Consistent marginals for the spin-½ Heisenberg strip of corner-sharing triangles with pendant spins

Each cell n ∈ ℤ has spins aₙ, bₙ and cₙ of length ½ (ħ = 1), and

H = Σₙ [aₙ·bₙ + bₙ·aₙ₊₁ + 0.25 aₙ·aₙ₊₁ + bₙ·cₙ].

Bound the ground-state energy per cell, e, by requiring a cluster's density matrix to look translation invariant.

Gaps and percentages come from the printed, rounded numbers.

On the consecutive sites c₁, a₂, b₂, c₂, a₃ (written c₁…a₃), sharing each term equally among its copies gives

K = a₂·b₂ + b₂·a₃ + (1/4) a₂·a₃ + b₂·c₂,

whose translates add up to H. The sectors of K begin at −1.1875 for total spin ½ (5 multiplets), −1.1875 for 3/2 (4) and 0.8125 for 5/2 (1). So e ≥ −1.1875 (bounds are verified and rounded outwards). Averaged over translations, the true state has the same reduced density matrix (marginal) on c₁a₂ and c₂a₃, and minimizing ⟨K⟩ under that condition raises the bound to −1.1722. To see what matters, each row below requires one more operator to have the same mean on all its copies in the cluster. Each was picked for its gain and simplicity, from up to 13 tried at that step.

operator | copies' means in the previous optimal density matrix | e ≥ | part of the full gain so far
cₙ·aₙ₊₁ | −0.10, 0.25 | −1.1722 | 100%

The multipliers of these conditions add terms that cancel between translates. Rounded, they give the certificate

K′ = a₂·b₂ + b₂·a₃ + 0.25 a₂·a₃ + b₂·c₂ − 0.45 c₁·a₂ + 0.45 c₂·a₃.

For total spin 3/2, with c₁ + a₂, c₁ + a₂ + b₂ and c₁ + a₂ + b₂ + c₂ of lengths (0, ½, 1), (1, ½, 1), (1, 3/2, 1) or (1, 3/2, 2), the matrix is [[19/20, 13√3/48, √6/96, √10/32], [13√3/48, −5/8, 13√2/32, 7√30/96], [√6/96, 13√2/32, −3/40, √15/240], [√10/32, 7√30/96, √15/240, −1/4]]. The sectors of K′ begin at −1.160 for total spin ½, −1.1726 for 3/2 and 0.8125 for 5/2. So e ≥ −1.1726. The last row's −1.1722 uses the multipliers before rounding, in a separate certificate.

On c₁…b₃, equal shares give −1.323, and equal marginals on c₁a₂b₂ and c₂a₃b₃ give −1.170.

operator | copies' means in the previous optimal density matrix | e ≥ | part of the full gain so far
aₙ·bₙ | −0.16, −0.65 | −1.1875 | 89%
cₙ·bₙ₊₁ | 0.08, −0.42 | −1.170 | 100%

Rounded, the multipliers of these conditions give

K″ = 0.9 a₂·b₂ + 0.1 a₃·b₃ + b₂·a₃ + 0.25 a₂·a₃ + b₂·c₂ + 0.1 c₁·b₂ − 0.1 c₂·b₃.

The sectors of K″ begin at −1.135 for total spin 0, −1.172303 for 1, −1.162 for 2 and 0.8125 for 3. So e ≥ −1.1724. The last row's −1.170 uses the multipliers before rounding, in a separate certificate.

Matrix-product states of bond dimension χ give e ≤ −1.139 (χ = 2), −1.14959 (χ = 4) and −1.14976 (χ = 8 to 32). The best product state found has −0.68750, so the correlation energy is about 0.46226. The table's three lower bounds impose no condition, equal means for the terms of H, and equal marginals. The gap from the third to −1.14976 is given relative to the correlation energy.

best cluster tried of each length | states | no condition | terms of H | marginals | gap | time
a₁…a₂ | 16 | −1.1875 | −1.1875 | −1.1875 | 8.2% | 0.04 s
c₁…a₃ | 32 | −1.1875 | −1.1875 | −1.1722 | 4.9% | 0.03 s
c₁…b₃ | 64 | −1.323 | −1.1875 | −1.170 | 4.4% | 0.05 s
a₁…a₃ | 128 | −1.171 | −1.166 | −1.1562 | 1.4% | 0.1 s
c₁…a₄ | 256 | −1.171 | −1.166 | −1.1520 | 0.48% | 0.09 s
a₁…c₃ | 512 | −1.221 | −1.165 | −1.1513 | 0.33% | 0.2 s
a₁…a₄ | 1024 | −1.164 | −1.1564 | −1.15027 | 0.11% | 0.4 s
c₁…a₅ | 2048 | −1.164 | −1.1564 | −1.14998 | 0.048% | 1 s
a₁…c₄ | 4096 | −1.199 | −1.1564 | −1.14998 | 0.048% | 9 s

Hence −1.14998 ≤ e ≤ −1.14976. The lower bound comes from the marginals on a₁…c₄, by a separate certificate that is not printed. On a₁…c₄, operators outside H close 97% of the gap left at −1.1564.

uncertified mean | optimum on 5 spins | on 12 | trial state
aₙ·bₙ | −0.391 | −0.364 | −0.363
bₙ·aₙ₊₁ | −0.412 | −0.364 | −0.363
aₙ·aₙ₊₁ | 0.230 | 0.196 | 0.194
bₙ·cₙ | −0.426 | −0.471 | −0.472
cₙ·aₙ₊₁ | 0.221 | 0.225 | 0.225

With coefficient g on O = aₙ·bₙ + bₙ·aₙ₊₁ + bₙ·cₙ, equal marginals within a₁…a₄ and freshly optimized trial states with χ ≤ 16 give:

g | e ≥ | e ≤ | product state | gap | ⟨O⟩ at the optimum | in the trial state
0.25 | −0.3279 | −0.3188 | −0.1563 | 5.6% | −0.855 | −0.889
0.5 | −0.551338 | −0.551267 | −0.312500 | 0.030% | −1.194 | −1.194
1 | −1.15027 | −1.14976 | −0.68750 | 0.11% | −1.199 | −1.198
1.5 | −1.7502 | −1.7491 | −1.0625 | 0.16% | −1.200 | −1.199
2 | −2.3504 | −2.3487 | −1.4375 | 0.19% | −1.200 | −1.199